Which orbitals need the T2′ condition

Example 1: the cation C₂H₄BN₂⁺ (SMILES C=[NH+]C1=BN1) with its B–N5 bond stretched to 1.80 Å, in STO-3G

The cation C₂H₄BN₂⁺ (SMILES C=[NH+]C1=BN1, with its heavy atoms numbered from the left), with its B–N5 bond stretched from 1.41 to 1.80 Å. Its nuclei are fixed at these points, in Å:
C1 −0.002 −0.26 −1.911
N2 −0.018 0.452 −0.81
C3 0.005 −0.08 0.449
B 0.046 −1.284 1.369
N5 −0.006 0.499 1.606
H6 0.03 −1.338 −1.846
H7 −0.022 0.227 −2.872
H8 −0.049 1.473 −0.887
H9 −0.033 1.443 1.953
We keep 24 electrons in 24 localized RHF/STO-3G orbitals, and freeze 10 core electrons. Filled in Hartree–Fock: 1 = σ(C1–N2), 2 = π(C1–N2), 3 = σ(C1–H6), 4 = σ(C1–H7), 5 = σ(N2–C3), 6 = σ(N2–H8), 7 = σ(C3–B), 8 = σ(C3–N5), 9 = π(C3–N5), 10 = s(B), 11 = sp(N5), 12 = σ(N5–H9). Empty: 13 = σ*(C1–N2), 14 = π*(C1–N2), 15 = σ*(C1–H6), 16 = σ*(C1–H7), 17 = σ*(N2–C3), 18 = σ*(N2–H8), 19 = σ*(C3–B), 20 = σ*(C3–N5), 21 = π*(C3–N5), 22 = p(B), 23 = p′(B), 24 = σ*(N5–H9).

H is the Hamiltonian in these orbitals, defined by its integrals rounded to doubles, and E₀ is its lowest singlet energy, in this finite basis and not the continuum. Energies are in millihartree, measured from the Hartree–Fock energy, rounded to −208.53840 hartree. Hartree–Fock means the solution that our iterations reach, which need not be the lowest. Bounds are proved, rounding errors included, and other numbers are only computed. The bounds are rounded outwards, and the windows between them come from the printed numbers, as do percentages. A solve can stop short of its optimum, usually by under 0.1 millihartree, so two solves of the same program can differ slightly.

A lower bound L comes from a semidefinite program that writes H − L as a sum of squares, plus terms that vanish at this electron number and spin. The P, Q and G conditions supply the squares O†O in which O is a sum of terms a_p a_q (P), of terms a†_p a†_q (Q), or of terms a†_p a_q and a constant (G). The T2′ condition supplies (C + u)†(C + u) + (C + v)(C + v)†, whose three-body parts cancel. Here C is a sum of cubic terms a†_p a_q a_r, and u and v are sums of single annihilators. We use the doublet part of T2′, in which C has spin ½ and is a sum of terms E_pq a_r, where E_pq = a†_p↑ a_q↑ + a†_p↓ a_q↓. The dual program minimizes the energy over one- and two-electron density matrices that give the vanishing terms a zero mean and no allowed square a negative one. No real state need have these relaxed density matrices. A square's mean is a quadratic form in its coefficients, so each condition says that this form's matrix has no negative eigenvalue. To write it, we normal-order the terms with respect to Hartree–Fock, and count distinct products of spin-orbital operators as orthonormal.

An upper bound comes from a trial state, for which we try two or more choices of orbitals and starting point, suggested by a rough solve with T2′, and keep the most promising. Apart from the bound, we compute the state's second-order perturbation correction, from a random sample of its terms if there are too many to sum.

A selected-CI trial state of about 2 million determinants in localized orbitals gives E₀ ≤ −351.7, and second-order perturbation theory would lower its energy by 4.5. P, Q and G give E₀ ≥ −547.9, so the window between the bounds is 196.2 wide.

The whole T2′ matrix has rows for 24³ = 13824 index triples pqr. It gives E₀ ≥ −384.1, a window of 32.4. To see which orbitals it needs, we now allow only the triples with all three indices in a set A, and let u and v range over all orbitals. Each round tries adding each group of orbitals to A, and keeps the change that gains most. We stop once we have 94% of the whole matrix's gain or 70% of its triples, or when only one group is left. A group's change in occupation is the sum of |occupation − Hartree–Fock occupation| over its orbitals.
group | orbitals | change in occupation in the trial state | in the relaxed density matrices of P, Q and G
σ(C1–N2) | 1, 13 | 0.041 | 0.067
π(C1–N2) | 2, 14 | 0.768 | 0.632
σ(C1–H6) | 3, 15 | 0.048 | 0.069
σ(C1–H7) | 4, 16 | 0.045 | 0.068
σ(N2–C3) | 5, 17 | 0.059 | 0.085
σ(N2–H8) | 6, 18 | 0.045 | 0.069
σ(C3–B) | 7, 19 | 0.165 | 0.167
σ(C3–N5) | 8, 20 | 0.045 | 0.069
π(C3–N5) | 9, 21 | 0.567 | 0.445
s(B) | 10 | 0.924 | 0.680
sp(N5) | 11 | 0.118 | 0.118
σ(N5–H9) | 12, 24 | 0.046 | 0.067
p(B) | 22 | 0.094 | 0.159
p′(B) | 23 | 0.111 | 0.113

Before trying a change, we find the lowest and the fifth-lowest eigenvalue of the enlarged T2′ matrix at the present relaxed density matrices, in thousandths. A negative eigenvalue is a violation, and any above −0.05 is shown as 0.

We start with π(C1–N2) and s(B), where the trial state changes the occupations most. That allows 3³ = 27 triples and gives E₀ ≥ −547.9, a window of 196.2.

Round 1, with A = {2, 10, 14}.
change | new triples | lowest eigenvalue | fifth
σ(C1–N2) | 98 | −4.0 | −1.7
σ(C1–H6) | 98 | −5.6 | −2.1
σ(C1–H7) | 98 | −5.5 | −2.0
σ(N2–C3) | 98 | −2.1 | 0
σ(N2–H8) | 98 | −4.0 | −1.6
σ(C3–B) | 98 | −13.7 | −4.7
σ(C3–N5) | 98 | −3.7 | 0
π(C3–N5) | 98 | −16.8 | −8.3
sp(N5) | 37 | −2.4 | 0
σ(N5–H9) | 98 | −0.9 | 0
p(B) | 37 | −1.2 | 0
p′(B) | 37 | −0.7 | 0
Gains (here and below, from the unrounded bounds), largest first: σ(C3–B) 1.1, π(C3–N5) 0.78, σ(C1–H6) 0.62, σ(C1–H7) 0.58, σ(C1–N2) 0.37, σ(N2–H8) 0.31, σ(N2–C3) 0.04, σ(C3–N5) 0.04, sp(N5) 0.00, σ(N5–H9) 0.00, p(B) 0.00, p′(B) 0.00.
We add σ(C3–B), which allows 5³ = 125 triples and gives E₀ ≥ −546.7, a window of 195.0.

Round 2, with A = {2, 7, 10, 14, 19}.
change | new triples | lowest eigenvalue | fifth
σ(C1–N2) | 218 | −4.4 | −2.7
σ(C1–H6) | 218 | −6.0 | −2.4
σ(C1–H7) | 218 | −5.8 | −2.4
σ(N2–C3) | 218 | −6.3 | −3.2
σ(N2–H8) | 218 | −4.4 | −2.4
σ(C3–N5) | 218 | −4.4 | −1.4
π(C3–N5) | 218 | −23.2 | −13.5
sp(N5) | 91 | −3.1 | −1.4
σ(N5–H9) | 218 | −2.6 | −1.4
p(B) | 91 | −5.2 | −1.4
p′(B) | 91 | −6.2 | −2.3
Gains, largest first: π(C3–N5) 3.1, σ(N2–C3) 1.1, p′(B) 0.94, p(B) 0.80, σ(C1–H6) 0.72, σ(C1–H7) 0.66, σ(N2–H8) 0.63, σ(C1–N2) 0.55, σ(C3–N5) 0.48, sp(N5) 0.48, σ(N5–H9) 0.26.
We add π(C3–N5), which allows 7³ = 343 triples and gives E₀ ≥ −543.6, a window of 191.9.

Round 3, with A = {2, 7, 9, 10, 14, 19, 21}.
change | new triples | lowest eigenvalue | fifth
σ(C1–N2) | 386 | −7.8 | −5.2
σ(C1–H6) | 386 | −7.5 | −5.2
σ(C1–H7) | 386 | −7.3 | −4.7
σ(N2–C3) | 386 | −11.6 | −8.1
σ(N2–H8) | 386 | −9.6 | −7.2
σ(C3–N5) | 386 | −8.8 | −6.8
sp(N5) | 169 | −7.8 | −4.2
σ(N5–H9) | 386 | −8.2 | −5.2
p(B) | 169 | −26.2 | −16.0
p′(B) | 169 | −12.7 | −7.0
Gains, largest first: p(B) 5.9, σ(N2–C3) 4.5, σ(C3–N5) 3.1, p′(B) 2.4, σ(C1–N2) 2.1, σ(N2–H8) 2.1, sp(N5) 1.9, σ(N5–H9) 1.8, σ(C1–H6) 1.4, σ(C1–H7) 1.3.
We add p(B), which allows 8³ = 512 triples and gives E₀ ≥ −537.7, a window of 186.0.

Round 4, with A = {2, 7, 9, 10, 14, 19, 21, 22}.
change | new triples | lowest eigenvalue | fifth
σ(C1–N2) | 488 | −9.0 | −5.7
σ(C1–H6) | 488 | −7.8 | −6.0
σ(C1–H7) | 488 | −7.6 | −5.4
σ(N2–C3) | 488 | −15.4 | −9.5
σ(N2–H8) | 488 | −11.1 | −7.7
σ(C3–N5) | 488 | −12.3 | −8.1
sp(N5) | 217 | −15.3 | −9.4
σ(N5–H9) | 488 | −11.4 | −6.7
p′(B) | 217 | −21.4 | −12.2
Gains, largest first: σ(N2–C3) 6.6, p′(B) 6.5, σ(C3–N5) 5.2, sp(N5) 3.9, σ(N5–H9) 2.9, σ(C1–N2) 2.5, σ(N2–H8) 2.5, σ(C1–H6) 1.5, σ(C1–H7) 1.3.
We add σ(N2–C3), which allows 10³ = 1000 triples and gives E₀ ≥ −531.1, a window of 179.4.

Round 5, with A = {2, 5, 7, 9, 10, 14, 17, 19, 21, 22}.
change | new triples | lowest eigenvalue | fifth
σ(C1–N2) | 728 | −13.9 | −7.9
σ(C1–H6) | 728 | −11.6 | −7.2
σ(C1–H7) | 728 | −11.4 | −7.1
σ(N2–H8) | 728 | −16.6 | −9.8
σ(C3–N5) | 728 | −20.5 | −11.2
sp(N5) | 331 | −18.7 | −11.4
σ(N5–H9) | 728 | −14.3 | −8.0
p′(B) | 331 | −27.0 | −13.6
Gains, largest first: σ(C3–N5) 14.3, p′(B) 9.8, sp(N5) 7.1, σ(N2–H8) 7.0, σ(C1–N2) 6.2, σ(N5–H9) 4.6, σ(C1–H7) 2.6, σ(C1–H6) 2.5.
We add σ(C3–N5), which allows 12³ = 1728 triples and gives E₀ ≥ −516.8, a window of 165.1.

Round 6, with A = {2, 5, 7–10, 14, 17, 19–22}.
change | new triples | lowest eigenvalue | fifth
σ(C1–N2) | 1016 | −17.3 | −8.5
σ(C1–H6) | 1016 | −13.9 | −7.1
σ(C1–H7) | 1016 | −14.5 | −7.7
σ(N2–H8) | 1016 | −20.3 | −11.3
sp(N5) | 469 | −20.0 | −12.6
σ(N5–H9) | 1016 | −20.0 | −10.1
p′(B) | 469 | −29.8 | −14.8
Gains, largest first: p′(B) 14.4, σ(N5–H9) 13.3, sp(N5) 13.2, σ(N2–H8) 9.5, σ(C1–N2) 8.8, σ(C1–H7) 3.3, σ(C1–H6) 3.0.
We add p′(B), which allows 13³ = 2197 triples and gives E₀ ≥ −502.4, a window of 150.7.

Round 7, with A = {2, 5, 7–10, 14, 17, 19–23}.
change | new triples | lowest eigenvalue | fifth
σ(C1–N2) | 1178 | −17.8 | −9.1
σ(C1–H6) | 1178 | −16.2 | −7.8
σ(C1–H7) | 1178 | −15.9 | −8.2
σ(N2–H8) | 1178 | −21.6 | −12.0
sp(N5) | 547 | −21.4 | −12.8
σ(N5–H9) | 1178 | −23.8 | −11.8
Gains, largest first: σ(N5–H9) 19.9, sp(N5) 16.3, σ(N2–H8) 10.8, σ(C1–N2) 9.7, σ(C1–H7) 3.7, σ(C1–H6) 3.4.
We add σ(N5–H9), which allows 15³ = 3375 triples and gives E₀ ≥ −482.5, a window of 130.8.

Round 8, with A = {2, 5, 7–10, 12, 14, 17, 19–24}.
change | new triples | lowest eigenvalue | fifth
σ(C1–N2) | 1538 | −18.7 | −9.2
σ(C1–H6) | 1538 | −18.0 | −8.4
σ(C1–H7) | 1538 | −18.0 | −8.6
σ(N2–H8) | 1538 | −22.8 | −12.0
sp(N5) | 721 | −22.4 | −12.4
Gains, largest first: sp(N5) 23.7, σ(N2–H8) 12.1, σ(C1–N2) 10.6, σ(C1–H7) 4.0, σ(C1–H6) 3.7.
We add sp(N5), which allows 16³ = 4096 triples and gives E₀ ≥ −458.8, a window of 107.1.

Round 9, with A = {2, 5, 7–12, 14, 17, 19–24}.
change | new triples | lowest eigenvalue | fifth
σ(C1–N2) | 1736 | −20.2 | −10.0
σ(C1–H6) | 1736 | −19.2 | −9.1
σ(C1–H7) | 1736 | −19.2 | −8.8
σ(N2–H8) | 1736 | −23.8 | −12.2
Gains, largest first: σ(N2–H8) 13.0, σ(C1–N2) 11.8, σ(C1–H7) 4.3, σ(C1–H6) 4.0.
We add σ(N2–H8), which allows 18³ = 5832 triples and gives E₀ ≥ −445.8, a window of 94.1.

Round 10, with A = {2, 5–12, 14, 17–24}.
change | new triples | lowest eigenvalue | fifth
σ(C1–N2) | 2168 | −22.8 | −11.0
σ(C1–H6) | 2168 | −23.2 | −11.3
σ(C1–H7) | 2168 | −21.3 | −10.1
Gains, largest first: σ(C1–N2) 22.5, σ(C1–H6) 6.6, σ(C1–H7) 6.5.
We add σ(C1–N2), which allows 20³ = 8000 triples and gives E₀ ≥ −423.3, a window of 71.6.

Round 11, with A = {1, 2, 5–14, 17–24}.
change | new triples | lowest eigenvalue | fifth
σ(C1–H6) | 2648 | −25.8 | −13.1
σ(C1–H7) | 2648 | −24.3 | −12.3
Gains, largest first: σ(C1–H6) 13.7, σ(C1–H7) 13.6.
We add σ(C1–H6), which allows 22³ = 10648 triples and gives E₀ ≥ −409.7, a window of 58.0.

So 77% of the triples gain 138.2 of the possible 163.8, or 84%.

Example 2: the formamidinium ion with the three bonds at C each 8° out of plane, in the valence orbitals of 6-31G

The definitions and methods carry over from above, with every symbol now referring to this example.

The formamidinium ion (CH₅N₂⁺, SMILES NC=[NH2+], with its heavy atoms numbered from the left), with the three bonds at C each 8° out of plane. Its nuclei are fixed at these points, in Å:
N1 0.016 −0.175 −1.142
C −0.107 0.44 0
N3 0.016 −0.175 1.142
H4 −0.005 −1.186 −1.209
H5 0.139 0.338 −2.004
H6 0.145 1.497 0
H7 0.139 0.338 2.004
H8 −0.005 −1.186 1.209
We keep 18 electrons in 17 localized RHF/6-31G valence orbitals, freeze 6 core electrons and leave out everything beyond the span of the intrinsic atomic orbitals (built on a minimal ANO-RCC basis). Filled in Hartree–Fock: 1 = σ(N1–C), 2 = π(N1–C), 3 = σ(N1–H4), 4 = σ(N1–H5), 5 = σ(C–N3), 6 = π(C–N3), 7 = σ(C–H6), 8 = σ(N3–H7), 9 = σ(N3–H8). Empty: 10 = σ*(N1–C), 11 = π*(N1–C–N3), 12 = σ*(N1–H4), 13 = σ*(N1–H5), 14 = σ*(C–N3), 15 = σ*(C–H6), 16 = σ*(N3–H7), 17 = σ*(N3–H8).

Energies are in millihartree, measured from the Hartree–Fock energy, rounded to −149.39741 hartree.

A selected-CI trial state of about 1.8 million determinants in localized orbitals gives E₀ ≤ −204.9, and second-order perturbation theory would lower its energy by 0.04. P, Q and G give E₀ ≥ −272.8, so the window between the bounds is 67.9 wide.

The whole T2′ matrix has rows for 17³ = 4913 index triples pqr. It gives E₀ ≥ −206.6, a window of 1.7. To see which orbitals it needs, we now allow only the triples with at least one index in a set A, and let u and v range over all orbitals. Where two tries are the same up to symmetry, we may solve just one.
group | orbitals | change in occupation in the trial state | in the relaxed density matrices of P, Q and G
σ(N1–C) | 1, 10 | 0.044 | 0.059
π(N1–C) | 2 | 0.034 | 0.058
σ(N1–H4) | 3, 12 | 0.043 | 0.057
σ(N1–H5) | 4, 13 | 0.042 | 0.056
σ(C–N3) | 5, 14 | 0.044 | 0.059
π(C–N3) | 6 | 0.034 | 0.058
σ(C–H6) | 7, 15 | 0.045 | 0.063
σ(N3–H7) | 8, 16 | 0.042 | 0.056
σ(N3–H8) | 9, 17 | 0.043 | 0.057
π(N1–C–N3) | 11 | 0.066 | 0.102

We also find the excess pair energy: how much lower the relaxed density matrices put the mean of H's double excitations ij → ab, from occupied to empty orbitals, than the trial state does. It counts the excitations whose four indices would contain an allowed triple for the first time. We leave it out where it is negligible for every change, and altogether if the relaxed one-electron density matrix, with either none or all of the triples, is far from the trial state's.

Round 1, with A empty.
change | new triples | lowest eigenvalue | fifth | excess pair energy
σ(N1–C) | 1538 | −20.1 | −12.1 | 25.1
π(N1–C) | 817 | −10.3 | −6.0 | 12.5
σ(N1–H4) | 1538 | −16.6 | −11.5 | 14.2
σ(N1–H5) | 1538 | −15.7 | −11.3 | 13.9
σ(C–N3) | 1538 | −20.1 | −12.1 | 25.1
π(C–N3) | 817 | −10.3 | −6.0 | 12.5
σ(C–H6) | 1538 | −20.1 | −12.6 | 17.4
σ(N3–H7) | 1538 | −15.7 | −11.3 | 13.9
σ(N3–H8) | 1538 | −16.6 | −11.5 | 14.2
π(N1–C–N3) | 817 | −10.7 | −7.3 | 23.0
Gains (here and below, from the unrounded bounds), largest first: σ(N1–C) 18.7, σ(C–N3) 18.7, σ(C–H6) 13.3, σ(N1–H4) 11.7, σ(N3–H8) 11.7, σ(N1–H5) 11.5, σ(N3–H7) 11.5, π(N1–C–N3) 7.6, π(N1–C) 4.6, π(C–N3) 4.6.
We add σ(N1–C), which allows 17³ − 15³ = 1538 triples and gives E₀ ≥ −254.1, a window of 49.2.

Round 2, with A = {1, 10}.
change | new triples | lowest eigenvalue | fifth | excess pair energy
π(N1–C) | 631 | −7.1 | −4.3 | 6.5
σ(N1–H4) | 1178 | −10.8 | −6.0 | 5.7
σ(N1–H5) | 1178 | −10.7 | −5.9 | 5.4
σ(C–N3) | 1178 | −16.3 | −9.6 | 15.6
π(C–N3) | 631 | −9.4 | −5.8 | 9.2
σ(C–H6) | 1178 | −15.1 | −7.7 | 9.0
σ(N3–H7) | 1178 | −13.9 | −9.9 | 11.2
σ(N3–H8) | 1178 | −14.9 | −10.5 | 12.0
π(N1–C–N3) | 631 | −10.4 | −6.1 | 15.0
Gains, largest first: σ(C–N3) 17.8, σ(N3–H8) 11.6, σ(N3–H7) 11.5, σ(C–H6) 11.4, π(N1–C–N3) 10.3, σ(N1–H4) 8.6, σ(N1–H5) 8.4, π(C–N3) 6.7, π(N1–C) 5.8.
We add σ(C–N3), which allows 17³ − 13³ = 2716 triples and gives E₀ ≥ −236.3, a window of 31.4.

Round 3, with A = {1, 5, 10, 14}.
change | new triples | lowest eigenvalue | fifth | excess pair energy
π(N1–C) | 469 | −5.9 | −3.4 | 4.7
σ(N1–H4) | 866 | −9.1 | −5.2 | 4.6
σ(N1–H5) | 866 | −8.7 | −4.9 | 4.1
π(C–N3) | 469 | −5.9 | −3.4 | 4.7
σ(C–H6) | 866 | −10.6 | −5.0 | 5.2
σ(N3–H7) | 866 | −8.6 | −4.9 | 4.1
σ(N3–H8) | 866 | −9.1 | −5.2 | 4.7
π(N1–C–N3) | 469 | −8.0 | −4.5 | 9.6
Gains, largest first: π(N1–C–N3) 8.7, σ(C–H6) 7.8, σ(N1–H4) 7.6, σ(N3–H8) 7.6, σ(N1–H5) 7.3, σ(N3–H7) 7.3, π(N1–C) 5.1, π(C–N3) 5.1.
We add π(N1–C–N3), which allows 17³ − 12³ = 3185 triples and gives E₀ ≥ −227.6, a window of 22.7.

Round 4, with A = {1, 5, 10, 11, 14}.
change | new triples | lowest eigenvalue | fifth | excess pair energy
π(N1–C) | 397 | −4.8 | −2.4 | 0.8
σ(N1–H4) | 728 | −7.3 | −3.6 | 2.3
σ(N1–H5) | 728 | −6.3 | −3.6 | 2.3
π(C–N3) | 397 | −4.8 | −2.4 | 0.8
σ(C–H6) | 728 | −7.9 | −3.3 | 1.7
σ(N3–H7) | 728 | −6.3 | −3.6 | 2.3
σ(N3–H8) | 728 | −7.3 | −3.6 | 2.3
Gains, largest first: σ(N1–H4) 6.7, σ(N3–H8) 6.7, σ(N1–H5) 6.4, σ(N3–H7) 6.4, σ(C–H6) 6.0, π(N1–C) 3.1, π(C–N3) 3.1.
We add σ(N1–H4), which allows 17³ − 10³ = 3913 triples and gives E₀ ≥ −220.9, a window of 16.0.

So 80% of the triples gain 51.9 of the possible 66.2, or 78%.

Example 3: aminocarbene with its C–N bond stretched to 2.15 Å, in 6-31G

The definitions and methods carry over from above, with every symbol now referring to this example.

Aminocarbene (CH₃N, SMILES [CH]N), with its C–N bond stretched from 1.30 to 2.15 Å. Its nuclei are fixed at these points, in Å:
C 0.27 −1.228 0
N −0.09 0.892 0
H3 −0.697 −1.772 0
H4 −0.997 1.373 0
H5 0.706 1.519 0
We keep 12 electrons in 22 localized RHF/6-31G orbitals, and freeze 4 core electrons. Filled in Hartree–Fock: 1 = sp(C), 2 = σ(C–N), 3 = σ(C–H3), 4 = pz(N), 5 = σ(N–H4), 6 = σ(N–H5). Empty: 7 = pz(C), 8 = σ*(C–N), 9 = σ*(C–H3), 10 = σ*(N–H4), 11 = σ*(N–H5). Outer (empty, and beyond the valence shells): 12–15 = s, px, py, pz on C; 16–19 = s, px, py, pz on N; 20 = s on H3; 21 = s on H4; 22 = s on H5.

Energies are in millihartree, measured from the Hartree–Fock energy, rounded to −93.74347 hartree.

A selected-CI trial state of about 1.9 million determinants in localized orbitals gives E₀ ≤ −257.6, and second-order perturbation theory would lower its energy by 0.41. P, Q and G give E₀ ≥ −329.1, so the window between the bounds is 71.5 wide.

The whole T2′ matrix has rows for 22³ = 10648 index triples pqr. It gives E₀ ≥ −264.0, a window of 6.4. To see which orbitals it needs, we now allow only the triples with at least one index in a set A, and let u and v range over all orbitals.
group | orbitals | change in occupation in the trial state | in the relaxed density matrices of P, Q and G
sp(C) | 1 | 0.083 | 0.155
σ(C–N) | 2, 8 | 0.276 | 0.315
σ(C–H3) | 3, 9 | 0.064 | 0.096
pz(N) | 4 | 0.339 | 0.404
σ(N–H4) | 5, 10 | 0.076 | 0.100
σ(N–H5) | 6, 11 | 0.067 | 0.089
pz(C) | 7 | 0.347 | 0.425
outer s(C) | 12 | 0.008 | 0.011
outer p(C) | 13–15 | 0.017 | 0.024
outer s(N) | 16 | 0.004 | 0.007
outer p(N) | 17–19 | 0.026 | 0.038
outer(H3) | 20 | 0.004 | 0.006
outer(H4) | 21 | 0.002 | 0.005
outer(H5) | 22 | 0.002 | 0.005

We also find the excess pair energy: how much lower the relaxed density matrices put the mean of H's double excitations ij → ab, from occupied to empty orbitals, than the trial state does. It counts the excitations whose four indices would contain an allowed triple for the first time. We leave it out where it is negligible for every change, and altogether if the relaxed one-electron density matrix, with either none or all of the triples, is far from the trial state's.

Round 1, with A empty.
change | new triples | lowest eigenvalue | fifth | excess pair energy
sp(C) | 1387 | −29.0 | −16.6 | 10.8
σ(C–N) | 2648 | −32.8 | −18.1 | 27.1
σ(C–H3) | 2648 | −16.2 | −11.1 | 12.5
pz(N) | 1387 | −18.2 | −10.1 | 11.1
σ(N–H4) | 2648 | −15.1 | −10.5 | 19.3
σ(N–H5) | 2648 | −14.7 | −10.4 | 18.9
pz(C) | 1387 | −22.5 | −9.2 | 6.3
outer s(C) | 1387 | −0.9 | −0.5 | 2.1
outer p(C) | 3789 | −2.1 | −1.5 | 4.7
outer s(N) | 1387 | −1.3 | −1.0 | 3.2
outer p(N) | 3789 | −3.3 | −2.5 | 15.0
outer(H3) | 1387 | −2.3 | −1.2 | 0.9
outer(H4) | 1387 | −1.9 | −1.2 | 1.4
outer(H5) | 1387 | −1.9 | −1.2 | 1.5
Gains (here and below, from the unrounded bounds), largest first: σ(C–N) 15.7, σ(N–H5) 10.8, σ(N–H4) 10.7, σ(C–H3) 10.0, sp(C) 7.1, pz(N) 5.4, pz(C) 4.6, outer p(N) 4.6, outer p(C) 2.2, outer(H3) 0.91, outer(H4) 0.87, outer(H5) 0.83, outer s(N) 0.54, outer s(C) 0.31.
We add σ(C–N), which allows 22³ − 20³ = 2648 triples and gives E₀ ≥ −313.4, a window of 55.8.

Round 2, with A = {2, 8}.
change | new triples | lowest eigenvalue | fifth | excess pair energy
sp(C) | 1141 | −23.4 | −9.6 | 5.2
σ(C–H3) | 2168 | −16.4 | −9.6 | 7.3
pz(N) | 1141 | −14.9 | −11.1 | 6.7
σ(N–H4) | 2168 | −14.3 | −7.4 | 9.2
σ(N–H5) | 2168 | −14.1 | −7.4 | 9.1
pz(C) | 1141 | −16.0 | −10.6 | 4.3
outer s(C) | 1141 | −2.0 | −1.1 | 1.2
outer p(C) | 3087 | −3.3 | −2.2 | 3.0
outer s(N) | 1141 | −2.2 | −1.5 | 1.8
outer p(N) | 3087 | −5.5 | −3.3 | 7.3
outer(H3) | 1141 | −2.1 | −1.2 | 0.6
outer(H4) | 1141 | −2.0 | −1.3 | 0.9
outer(H5) | 1141 | −1.8 | −1.2 | 1.1
Gains, largest first: σ(N–H4) 14.4, σ(N–H5) 14.2, σ(C–H3) 12.0, pz(N) 11.8, sp(C) 10.4, outer p(N) 9.8, pz(C) 9.7, outer p(C) 5.7, outer s(N) 3.2, outer s(C) 2.2, outer(H5) 2.0, outer(H4) 1.9, outer(H3) 1.4.
We add σ(N–H4), which allows 22³ − 18³ = 4816 triples and gives E₀ ≥ −298.9, a window of 41.3.

Round 3, with A = {2, 5, 8, 10}.
change | new triples | lowest eigenvalue | fifth | excess pair energy
sp(C) | 919 | −19.3 | −7.6 | 4.7
σ(C–H3) | 1736 | −14.8 | −8.7 | 6.8
pz(N) | 919 | −12.2 | −7.8 | 4.5
σ(N–H5) | 1736 | −10.1 | −5.0 | 6.2
pz(C) | 919 | −13.6 | −8.6 | 3.7
outer s(C) | 919 | −1.7 | −1.0 | 1.1
outer p(C) | 2457 | −2.7 | −2.0 | 2.6
outer s(N) | 919 | −1.5 | −1.0 | 1.0
outer p(N) | 2457 | −4.0 | −2.2 | 3.7
outer(H3) | 919 | −2.1 | −1.2 | 0.6
outer(H4) | 919 | −0.6 | −0.4 | 0.2
outer(H5) | 919 | −1.8 | −0.9 | 0.8
Gains, largest first: σ(C–H3) 11.2, σ(N–H5) 10.2, pz(N) 9.9, sp(C) 9.5, pz(C) 9.0, outer p(N) 6.8, outer p(C) 5.1, outer s(N) 2.3, outer s(C) 2.0, outer(H5) 1.6, outer(H3) 1.3, outer(H4) 0.72.
We add σ(C–H3), which allows 22³ − 16³ = 6552 triples and gives E₀ ≥ −287.7, a window of 30.1.

Round 4, with A = {2, 3, 5, 8–10}.
change | new triples | lowest eigenvalue | fifth | excess pair energy
sp(C) | 721 | −19.1 | −5.4 | 3.0
pz(N) | 721 | −9.6 | −6.6 | 4.0
σ(N–H5) | 1352 | −8.9 | −4.9 | 5.8
pz(C) | 721 | −11.1 | −6.4 | 2.1
outer s(C) | 721 | −1.2 | −0.6 | 0.7
outer p(C) | 1899 | −2.0 | −1.1 | 1.2
outer s(N) | 721 | −1.2 | −0.9 | 0.9
outer p(N) | 1899 | −3.5 | −1.8 | 3.4
outer(H3) | 721 | −1.1 | −0.3 | 0.0
outer(H4) | 721 | −0.6 | −0.3 | 0.1
outer(H5) | 721 | −1.7 | −0.8 | 0.8
Gains, largest first: pz(N) 9.6, σ(N–H5) 9.4, pz(C) 8.7, sp(C) 8.5, outer p(N) 6.1, outer p(C) 4.0, outer s(N) 2.1, outer s(C) 1.8, outer(H5) 1.5, outer(H3) 0.69, outer(H4) 0.63.
We add pz(N), which allows 22³ − 15³ = 7273 triples and gives E₀ ≥ −278.1, a window of 20.5.

Round 5, with A = {2–5, 8–10}.
change | new triples | lowest eigenvalue | fifth | excess pair energy
sp(C) | 631 | −10.3 | −2.4 | 2.3
σ(N–H5) | 1178 | −6.9 | −2.8 | 3.3
pz(C) | 631 | −8.8 | −3.3 | 1.3
outer s(C) | 631 | −1.1 | −0.5 | 0.5
outer p(C) | 1647 | −2.2 | −1.0 | 0.9
outer s(N) | 631 | −0.7 | −0.4 | 0.2
outer p(N) | 1647 | −1.9 | −1.1 | 1.0
outer(H3) | 631 | −0.6 | −0.2 | 0.0
outer(H4) | 631 | −0.3 | −0.2 | 0.0
outer(H5) | 631 | −1.1 | −0.7 | 0.5
Gains, largest first: σ(N–H5) 7.0, sp(C) 6.5, pz(C) 5.6, outer p(N) 3.5, outer p(C) 3.2, outer s(C) 1.5, outer(H5) 1.4, outer s(N) 1.1, outer(H3) 0.49, outer(H4) 0.35.
We add σ(N–H5), which allows 22³ − 13³ = 8451 triples and gives E₀ ≥ −271.1, a window of 13.5.

So 79% of the triples gain 58.0 of the possible 65.1, or 89%.